A correlation in the Ising antiferromagnet on a three-dimensional net with coordination 4 and 6

The infinite net has sites A and B in each cell (x,y,z). The bonds are A–A(1,0,0), A–B, A–B(0,−1,0), A–B(0,0,−1), A–B(1,−1,−1) and their translates, where a bare letter means cell 0. Each site has a spin + or −, and δᵢⱼ is 1 for equal spins and 0 otherwise. The Boltzmann weight has a factor (2/3)^δᵢⱼ for each bond. Up to a shift of the energy's zero, that is H = −ΣJσᵢσⱼ with βJ = −0.203. Bound ⟨δᵢⱼ⟩ on sites A and B(0,0,−1), averaged over the lattice's symmetries, in any periodic Gibbs state.

Bounds are rounded outwards (lower ones down, upper ones up), and the gaps between them come from the printed numbers.

Averaging over lattice symmetries and reversing all spins keeps a state Gibbs. In a Gibbs state any finite set of free sites has Boltzmann probabilities given its boundary (the Dobrushin–Lanford–Ruelle equations), but the boundary's distribution is unknown. So any quantity's average lies between its least and greatest conditional mean, and terms that average to zero by symmetry may be added to it first. The tables give these conditional means, with one boundary state for each distinct row of means, and in each ⟨X⟩ is the wanted average.

Let site 0 = B be free, with the boundary 1 = A, 2 = A(0,1,0), 3 = A(0,0,1), 4 = A(−1,1,1). Take X = (δ₀₁ + δ₀₂ + δ₀₃ + δ₀₄)/4.
boundary | odds +:− | X
++++ | 16:81 | 16/97
+++− | 4:9 | 21/52
++−− | 1:1 | 1/2
X is least at ++++, so ⟨X⟩ ≥ 16/97. X is greatest at ++−−, so ⟨X⟩ ≤ 1/2.

Let sites 0 = B(0,−1,0) and 1 = A be free, with the boundary 2 = A(0,−1,0), 3 = A(0,−1,1), 4 = A(−1,0,1), 5 = A(1,0,0), 6 = A(−1,0,0), 7 = B, 8 = B(0,0,−1), 9 = B(1,−1,−1). Take X = δ₀₁ and Y = (δ₀₂ + δ₀₃ + δ₀₄ + δ₁₇ + δ₁₈ + δ₁₉)/6. By symmetry ⟨X⟩ = ⟨Y⟩.
boundary | odds ++:+−:−+:−− | X | Y | X + (1/2)(X − Y) | X − (5/11)(X − Y)
++++++++ | 256:2916:1296:6561 | 0.618 | 0.214 | 0.820 | 0.434
+++++++− | 64:324:324:729 | 0.55031 | 0.34617 | 0.652 | 0.45752
++++++−− | 16:36:81:81 | 97/214 | 0.379 | 0.490 | 0.420
+++++−−− | 16:16:81:36 | 52/149 | 42/149 | 0.383 | 0.318
++++−+++ | 64:324:324:729 | 0.5503 | 0.2693 | 0.691 | 0.423
++++−++− | 16:36:81:81 | 97/214 | 0.364 | 0.498 | 0.413
++++−+−− | 16:16:81:36 | 52/149 | 99/298 | 0.357 | 0.341
++++−−−− | 144:64:729:144 | 0.2664 | 0.1924 | 0.303 | 0.233
+++−−+++ | 16:36:81:81 | 97/214 | 149/428 | 0.506 | 0.405
+++−−++− | 16:16:81:36 | 52/149 | 57/149 | 0.332 | 0.364
+++−−+−− | 144:64:729:144 | 0.26642 | 0.29494 | 0.25216 | 0.279
+++−−−−− | 1296:256:6561:576 | 0.2154 | 0.1372 | 0.255 | 0.180
++−+++++ | 64:729:144:729 | 0.476 | 0.308 | 0.560 | 0.400
++−++++− | 16:81:36:81 | 97/214 | 0.4494 | 0.455 | 0.452
++−+++−− | 4:9:9:9 | 13/31 | 1/2 | 0.379 | 0.456
++−++−−− | 4:4:9:4 | 8/21 | 53/126 | 0.361 | 0.399
++−+−++− | 4:9:9:9 | 13/31 | 44/93 | 0.392 | 0.444
++−+−+−− | 4:4:9:4 | 8/21 | 29/63 | 0.341 | 0.417
++−−−+++ | 4:9:9:9 | 13/31 | 83/186 | 0.406 | 0.432
++−−−++− | 4:4:9:4 | 8/21 | 1/2 | 0.321 | 0.435
++−−−+−− | 36:16:81:16 | 52/149 | 191/447 | 0.310 | 0.385
++−−−−−− | 324:64:729:64 | 0.3285 | 0.2756 | 0.355 | 0.304
X + (1/2)(X − Y) is least at +++−−+−−, so ⟨X⟩ ≥ 0.2521. X − (5/11)(X − Y) is greatest at +++++++−, so ⟨X⟩ ≤ 0.4576.

Using every such identity gives a linear program for the boundary states' probabilities. Each row below adds one set of free sites, which replaces any that it contains. Gaps are relative to |⟨δᵢⱼ⟩ − 1/2|, the distance from random states, which is 0.098 at the Monte Carlo estimate ⟨δᵢⱼ⟩ ≈ 0.402.
region added | unknowns | ⟨δᵢⱼ⟩ ≥ | ⟨δᵢⱼ⟩ ≤ | gap | time
each single site | 16 | 0.164 | 0.500 | 343% | 0.03 s
B(0,−1,0), A | 80 | 0.334 | 0.448 | 116% | 0.04 s
A, A(1,0,0) | 190 | 0.334 | 0.445 | 113% | 0.1 s
B(0,0,−1), B(0,−1,0), A | 278 | 0.352 | 0.436 | 86% | 0.1 s
B(0,−1,0), A, B | 550 | 0.359 | 0.427 | 69% | 0.6 s
B(0,0,−1), B(0,−1,0), A, B | 1,198 | 0.362 | 0.423 | 62% | 4 s
B(1,−1,−1), B(0,0,−1), B(0,−1,0), A, B | 1,250 | 0.362 | 0.422 | 61% | 3 s

In row 4, the range is [0.224, 0.569] from one region and its own symmetries alone, the same with identities between single sites and [0.351, 0.436] with those between pairs. The largest shifts, in total variation, that each neighbour alone can cause in a site's distribution sum to as much as 6×5/26 ≈ 1.15, so Dobrushin's criterion does not apply. With the weight (2/3)^(δᵢⱼ) changed to w^(δᵢⱼ), row 4 gives [0.147, 0.406] at w = 1/3, [0.247, 0.417] at w = 1/2, [0.427, 0.458] at w = 4/5 and [0.460, 0.472] at w = 7/8.